Is there a bond in the 7hδ state of BeHe⁵⁺?

An electron in ℝ³ has H = −½Δ − 4/r_A − 2/r_B in atomic units, with A and B fixed R apart. In ξ = (r_A+r_B)/R and η = (r_B−r_A)/R, the level that becomes 7h in the united atom, 7hδ, has axial angular momentum m = 2, one node in ξ and 3 nodes in η. With its energy E(R), does W = E + 8/R have a well, or dip under its limit at infinite R?

Bounds are rounded outwards (lower ones down, upper ones up), with distances after "good to" rounded up. The percentage and the limit on t come from the printed numbers, and are rounded down.

4dδ, 5fδ, 6gδ and 7hδ never cross, so at large R they end at −1/2 (n = 4 on A), −8/25 (n = 5 on A), −2/9 (n = 6 on A) and −8/49 (n = 7 on A), 7hδ with parabolic numbers n₁ = 1, n₂ = 3. There W ≈ −8/49 + 6/R − 21/(2R²) + 147/(2R³) (uncertified), which repels at long range through the charges 2 and 3 of the fragments.

With E = −2p²/R², 2r_Ar_B(H−E) is the sum of X = −∂(ξ²−1)∂ + 4/(ξ²−1) + p²(ξ²−1) − 6Rξ on ξ > 1 and Y = −∂(1−η²)∂ + 4/(1−η²) + p²(1−η²) − 2Rη on |η| < 1. X's second eigenvalue α and Y's fourth β grow with p and cancel at the level, so 7hδ lies above a trial energy exactly when α + β > 0 there. On Laguerre and Legendre series, X and Y are diagonal plus a sum of squares. Dropping the squares beyond a cut gives exact floors under α and β, and zeroing the coefficients beyond it gives ceilings. At R = 45, cuts at N Laguerre and L Legendre terms give:
N | L | W ≥ | W ≤ | above −8/49?
3 | 7 | −0.414 | −0.017 | undecided
3 | 9 | −0.227 | −0.029 | undecided
3 | 11 | −0.137 | −0.029 | yes
3 | 13 | −0.063 | −0.029 | yes
4 | 15 | −0.045 | −0.033 | yes
4 | 17 | −0.036 | −0.034 | yes

By the virial theorem the product RE falls as R grows, with slope −⟨−½Δ⟩. So a floor under E at R keeps W ≥ −8/49 inwards as far as (RE + 8)/(−8/49). From R = 150:
E(150) ≥ −0.178, so RW ≥ 150×(−0.178) + 8 = −18.7, good to 115.
E(115) ≥ −0.182, so RW ≥ 115×(−0.182) + 8 = −12.93, good to 80.
E(80) ≥ −0.19, so RW ≥ 80×(−0.19) + 8 = −7.2, good to 45.
E(45) ≥ −0.213, so RW ≥ 45×(−0.213) + 8 = −1.585, good to 10.
E(10) ≥ −0.375, so RW ≥ 10×(−0.375) + 8 = 4.25, which isn't negative.
These 5 steps (50 ms) prove W ≥ −8/49 for all R ≤ 150. They exclude neither a well above −8/49 nor one beyond 150. The 6/R alone would allow steps of 6/(8/49) ≈ 36.8; the first is 35, and the shortest but the last 35.

At R = 45, E ≤ −0.2122 lies at least 0.0489 under −8/49, which is at least 27.5% of the repulsion 8/45. Multiplying both charges by t and dividing R by t multiplies E by t² and the repulsion by t³, so 7hδ would dip under its limit for t < 0.275.